Nucleation of superconductivity in a film in a reversing magnetic field

The linearized Ginzburg–Landau operator H = −∂²/∂x² + (−i∂/∂y − A(x))² + V(x) acts in the continuum strip, with ∂ψ/∂x = 0 at x = 0 and ∂ψ/∂x = 0 at x = 3.5. The field B = A′ is 1 for 0 < x < 1, 0.5 for 1 < x < 2.5 and −2 for 2.5 < x < 3.5, and A(0) = 0. V is −0.5 for 2.5 < x < 3.5, and otherwise 0. Enclose E, the bottom of the spectrum.

Bounds are rounded outwards (lower ones down, upper ones up), and the least values of G and the parabolas' minima are rounded down. Gaps come from the printed numbers.

Here A = x, ½x + 0.5 and −2x + 6.75 in turn. For ψ = e^(iky)f(x), the potential for f is (A − k)² + V, with lowest level E(k).

From above, take f = 39 + 20x − 4x² on 0 < x < 3.5.
x | ∫f² | ∫f′² | ∫Af² | ∫A²f²
0 to 1 | 34403/15 | 784/3 | 7639/6 | 93473/105
1 to 2.5 | 55923/10 | 72 | 623307/80 | ≈11110.6
2.5 to 3.5 | 58928/15 | 64/3 | 15148/5 | 127167/35
The best k is ⟨A⟩ ≈ 1.02368, with energy 0.0300 + 1.3233 − 1.0479 − 0.1663 (the last from V), so E ≤ 0.140.

At k = 1, for any continuous F, expanding ∫(f′ + Ff)² ≥ 0 bounds E(k) by the least of G = F′ − F² + (A − 1)² + V.
x | F | G | least
0 to 0.25 | −0.56x | 0.44 − 2x + 0.6864x² | −0.018
0.25 to 0.5 | −0.08 − 0.24x | 0.7536 − 2.0384x + 0.9424x² | −0.030
0.5 to 0.75 | −0.18 − 0.04x | 0.9276 − 2.0144x + 0.9984x² | −0.022
0.75 to 1 | −0.24 + 0.04x | 0.9824 − 1.9808x + 0.9984x² | −0.001
1 to 1.25 | −0.2 | 0.21 − 0.5x + 0.25x² | −0.040
1.25 to 1.5 | −0.2 | 0.21 − 0.5x + 0.25x² | −0.025
1.5 to 1.75 | −0.14 − 0.04x | 0.1904 − 0.5112x + 0.2484x² | −0.018
1.75 to 2 | −0.12x | 0.13 − 0.5x + 0.2356x² | −0.024
2 to 2.25 | 0.16 − 0.2x | 0.0244 − 0.436x + 0.21x² | −0.008
2.25 to 2.5 | 0.43 − 0.32x | −0.2549 − 0.2248x + 0.1476x² | −0.014
2.5 to 2.75 | −1.57 + 0.48x | 30.5776 − 21.4928x + 3.7696x² | −0.020
2.75 to 3 | −1.68 + 0.52x | 30.2601 − 21.2528x + 3.7296x² | −0.017
3 to 3.25 | −1.44 + 0.44x | 30.9289 − 21.7328x + 3.8064x² | −0.012
3.25 to 3.5 | 0.25 − 0.08x | 32.42 − 22.96x + 3.9936x² | −0.018
The boundary terms have the right sign, as F(0) = 0 ≥ 0 and F(3.5) = −0.03 ≤ 0, so E(1) ≥ −0.040, against an uncertified estimate of 0.123.

A ranges from −0.25 to 1.75, and beyond those k the potential only rises. In between, E(k) − k² is a minimum of functions linear in k, so it's concave and lies above its chords. Fine step potentials bound E(k) at each node:
k | E(k) ≥ | parabola below E back to the last node (rounded) | its minimum
−0.25 | 1.169 | – | –
0.7 | 0.175 | k² − 1.4963k + 0.7324 | 0.175 at 0.7
0.9 | 0.126 | k² − 1.8450k + 0.9765 | 0.126 at 0.9
1.1 | 0.133 | k² − 1.9650k + 1.0845 | 0.119 at 0.98
1.75 | 0.566 | k² − 2.1838k + 1.3252 | 0.133 at 1.1
The weakest stretch, 0.9 to 1.1, gives E ≥ 0.119.

Finite elements at k = 0.974 give E ≤ 0.122591. Adding nodes where the bound is weakest, with each E(k) bounded to five places:
nodes | weakest k | lower | gap/max abs(B) | seconds
2 | 0.90 | −0.16 | 0.14 | 0.08
4 | 0.78 | 0.111 | 0.0058 | 0.1
7 | 0.99 | 0.12236 | 1.2e-4 | 0.2
8 | 0.97 | 0.122491 | 5.0e-5 | 0.2
With 8 nodes, the parabolas stay above the unrounded upper bound outside [0.96, 1], so any minimizing k lies there.

At k = 0.974, ⟨x⟩ ≈ 2.02, ⟨(A − k)²⟩ ≈ 0.296 and E″ ≈ 1.4, and the regions hold 0.1940, 0.4184 and 0.3876 of the state (uncertified).